A trapped electron with 20 nuclei, in a field

An electron spin 1/2 has H = 200 Sᶻ + Σ A S·I (model values, MHz) with 8 × ²³Na (I = 3/2, A = 24) and 12 × ³⁹K (I = 3/2, A = 10). Bound the lowest energy E at M = Sᶻ + Σ Iᶻ = −43/2, −1/2 and 31/2.

Bounds are rounded outwards (lower ones down, upper ones up), and the pieces' minima and the coefficients in Hψ/ψ are rounded down. Gains and percentages come from the printed bounds.

A star of bonds has no sign problem, so by Perron–Frobenius each group's total spin K is maximal in the lowest state, K = (12, 18). Give each a piece A S·K + βSᶻ − μm, with m = Sᶻ + Kᶻ. These sum to H − μM if Σβ = 200 + μ, and then E ≥ μM + the sum of their minima. Their lower Breit–Rabi levels are −A/4 − μm − ½√(A²(K+½)² + 2Aβm + β²), or AK/2 ± β/2 − μm in the stretched states m = ±(K+½). With μ = 0, β = (155, 45) gives E ≥ −229.375 − 116.518 = −345.893 at every M.

Barta's bound is E ≥ min Hψ/ψ for any ψ > 0, with the off-diagonal elements made negative. View a group as 2K qubits with n up, and take ψ = Π zⁿ. To the diagonal energy, flip-flops add −Σ|A|z(2K − n)/2 with the electron up, and −Σ|A|n/(2z) with it down.

M = −43/2. The basis state Sᶻ = 1/2, Kᶻ = (−12, −10) gives E ≤ (200 − 24×12 − 10×10)/2 = −94. With μ = −4 the minima are:
  A = 24, β = 90, at m = −11/2: −6 − 22 − ½√(300² − 23760 + 90²) ≥ −164.327
  A = 10, β = 106, at m = −27/2: −2.5 − 54 − ½√(185² − 28620 + 106²) ≥ −121.387
So E ≥ −164.327 − 121.387 + 86 = −199.714. With z = (0.42, 0.14), Hψ/ψ is at least:
  electron up, Σn = 8: −280.16 + 17.04n₁ + 5.7n₂, least at (0, 8): −234.56
  electron down, Σn = 9: 134 − 40.572n₁ − 40.715n₂, least at (0, 9): −232.435
So E ≥ −234.56 by Barta. Diagonalizing 19 states certifies [−190.449, −190.448], with ⟨Kᶻ⟩ ≈ (−7.20, −14.46).

M = −1/2. The basis state Sᶻ = −1/2, Kᶻ = (12, −12) gives E ≤ −(200 + 24×12 − 10×12)/2 = −184. With μ = −3 the minima are:
  A = 24, β = 81, at m = 5/2: −6 + 7.5 − ½√(300² + 9720 + 81²) ≥ −161.504
  A = 10, β = 116, at m = −9/2: −2.5 − 13.5 − ½√(185² − 10440 + 116²) ≥ −112.490
So E ≥ −161.504 − 112.490 + 1.5 = −272.494. With z = (1.35, 1.25), Hψ/ψ is at least:
  electron up, Σn = 29: −747.8 + 28.2n₁ + 11.25n₂, least at (0, 29): −421.55
  electron down, Σn = 30: 134 − 20.889n₁ − 9n₂, least at (24, 6): −421.336
So E ≥ −421.55 by Barta. Diagonalizing 50 states certifies [−265.759, −265.758], with ⟨Kᶻ⟩ ≈ (2.77, −3.05).

M = 31/2. The basis state Sᶻ = −1/2, Kᶻ = (12, 4) gives E ≤ −(200 + 24×12 + 10×4)/2 = −264. With μ = −2.4 the minima are:
  A = 24, β = 70, at m = 17/2: −6 + 20.4 − ½√(300² + 28560 + 70²) ≥ −161.285
  A = 10, β = 127.6, at m = 15/2: −2.5 + 18 − ½√(185² + 19140 + 127.6²) ≥ −116.454
So E ≥ −161.285 − 116.454 − 37.2 = −314.939. With z = (2.94, 8.45), Hψ/ψ is at least:
  electron up, Σn = 45: −2501.72 + 47.28n₁ + 47.25n₂, least at (9, 36): −375.2
  electron down, Σn = 46: 134 − 16.082n₁ − 5.592n₂, least at (24, 22): −374.992
So E ≥ −375.2 by Barta. Diagonalizing 31 states certifies [−308.665, −308.664], with ⟨Kᶻ⟩ ≈ (8.25, 7.64).

Each bound's distance from the upper end of E's enclosure, relative to that end's gain below the basis state. The last two bounds optimize a log ψ that is quadratic in the n's:
M | gain | pieces | Barta | quadratic, lower | quadratic, upper
−43/2 | 96.448 | 9.6% | 46% | −191.99 (1.6%) | −190.448 (<0.01%)
−1/2 | 81.758 | 8.2% | 191% | −267.17 (1.7%) | −265.755 (<0.01%)
31/2 | 44.664 | 14% | 149% | −315.26 (15%) | −308.650 (0.031%)